Moment bounds for a linear trimer of face-sharing t₂g ions with five electrons

The cluster has nine orbitals and five electrons, with model parameters in eV:
- ions A, B and C: orbitals a, e and e′ at ε = 0, with a raised by 0.3; U = 5, J = 0.8
Each atom has Σ εᵢnᵢ + U Σ nᵢ↑nᵢ↓, plus Kanamori's (U − 5J/2)nᵢnⱼ − 2J Sᵢ·Sⱼ + J(c†ᵢ↑c†ᵢ↓cⱼ↓cⱼ↑ + h.c.) for each pair of its orbitals. The hopping −t Σσ (c†ᵢσ cⱼσ + h.c.) has t = 0.6 for A(a)–B(a) and B(a)–C(a); t = −0.15 for A(e)–B(e), A(e′)–B(e′), B(e)–C(e) and B(e′)–C(e′).

E(S) is this finite model's lowest energy with total spin S, measured from 5.2 eV, the rounded minimum without hopping. Do high-degree operators on single atoms or bilinears between atoms give the better lower bound?

Bounds are rounded outwards (lower ones down, upper ones up). Gaps and percentages come from the printed numbers, and those marked ≤ are rounded up.

Writing n(s) for n electrons with spin s, the interacting atoms have these lowest energies at and near their fillings:
- A, B and C: 0(0) at 0; 1(1/2) at 0; 2(0) at 4.2; 2(1) at 2.6; 3(1/2) at 10.446; 3(3/2) at 8.1

Without hopping, a lowest state has 1(1/2) on A, 2(1) on B and 2(1) on C, at 2.6 + 2.6. With it, numerical eigenvectors give E(1/2) ≤ −0.4775, E(3/2) ≤ −0.5025 and E(5/2) ≤ −0.5308. For certified lower bounds we minimize ⟨H⟩ over symmetric moments that make ⟨X†Y⟩ positive semidefinite for X and Y in one list for the whole cluster, in a state annihilated by Σnᵢ − 5, by the total Sᶻ − S and S⁺, and by operators that lead to an impossible sector. The list always has 1, c, c† and the bilinears within each atom.

One route adds the bilinears between atoms, which gives the D, Q and G conditions. The other makes each interacting atom's density matrix positive, and adds the spin-½ parts of its cubic operators c†cc and quintic ones c†c†ccc, with adjoints, in which just one orbital, a hopping one, appears an odd number of times. For example, with A's orbitals numbered in order, the commutator of c₁↑ with that atom's energy is 0.3c₁↑ + 5n₁↓c₁↑ + 2.6n₂↑c₁↑ + 3.4n₂↓c₁↑ − 0.8S⁻₂c₁↓ + 0.8c†₁↓c₂↓c₂↑ + 2.6n₃↑c₁↑ + 3.4n₃↓c₁↑ − 0.8S⁻₃c₁↓ + 0.8c†₁↓c₃↓c₃↑. Sets that were too large or didn't converge for S = 5/2 are left out.

constraints | moments for each S | seconds | E(1/2) ≥ | E(3/2) ≥ | E(5/2) ≥ | gap/|E(5/2)|
atomic density matrices | 227, 227, 227 | 0.6 | −1.701 | −1.489 | −0.973 | 83%
those + cubic | 529, 529, 529 | 2.2 | −0.974 | −0.935 | −0.679 | 28%
those + cubic + quintic | 3567, 3567, 3567 | 338 | −0.808 | −0.785 | −0.5937 | 12%
DQG | 391, 391, 391 | 1.3 | −1.027 | −1.010 | −0.927 | 75%
DQG + atomic density matrices | 467, 467, 467 | 1.6 | −0.749 | −0.742 | −0.712 | 34%

For the sextet, which hopping takes down to −0.531 eV, DQG leaves 6.3 times the gap that the atomic route does. The trial states put the quartet 28.3 meV above the sextet, but the best bracket on E(3/2) is 239.5 meV wide, so the table doesn't prove that order. These are some uncertified optimal moments for S = 5/2, each rounded on its own, where a hop is Σσ (c†c + h.c.).

mean of | first row | with cubic | DQG | last row | trial state, symmetrized
electrons in A(a) | 0.250 | 0.327 | 0.298 | 0.253 | 0.225
electrons in A(e) | 0.750 | 0.697 | 0.685 | 0.731 | 0.751
electrons in B(a) | 0.500 | 0.440 | 0.490 | 0.536 | 0.550
electrons in B(e) | 0.500 | 0.560 | 0.587 | 0.516 | 0.498
spin squared on A | 1.688 | 1.651 | 1.545 | 1.645 | 1.665
spin squared on B | 1.375 | 1.449 | 1.553 | 1.461 | 1.440
hop A(a)–B(a) | 0.707 | 0.568 | 0.408 | 0.602 | 0.547
hop A(e)–B(e) | −0.707 | −0.542 | −0.346 | −0.504 | −0.465
spin product of A and B | 0.625 | 0.640 | 0.681 | 0.642 | 0.632

Scaling every hopping changes the comparison as follows.

S | factor | E(S) ≤ | with cubic | gap | DQG | gap
1/2 | 0.25 | −0.0473 | −0.0903 | 91% | −0.877 | 1754%
1/2 | 0.5 | −0.0977 | −0.331 | 239% | −0.904 | 825%
1/2 | 2 | −1.7843 | −2.493 | 40% | −2.297 | 29%
1/2 | 4 | −5.3429 | −6.140 | 15% | −5.754 | 7.7%
3/2 | 0.25 | −0.0503 | −0.0843 | 68% | −0.872 | 1634%
3/2 | 0.5 | −0.1022 | −0.311 | 204% | −0.885 | 766%
3/2 | 2 | −1.7307 | −2.354 | 36% | −2.125 | 23%
3/2 | 4 | −5.2217 | −5.747 | 10% | −5.452 | 4.4%
5/2 | 0.25 | −0.053033 | −0.053034 | ≤0.01% | −0.657 | 1139%
5/2 | 0.5 | −0.1060 | −0.213 | 101% | −0.699 | 559%
5/2 | 2 | −1.5373 | −1.762 | 15% | −1.798 | 17%
5/2 | 4 | −3.7967 | −4.130 | 8.8% | −3.962 | 4.4%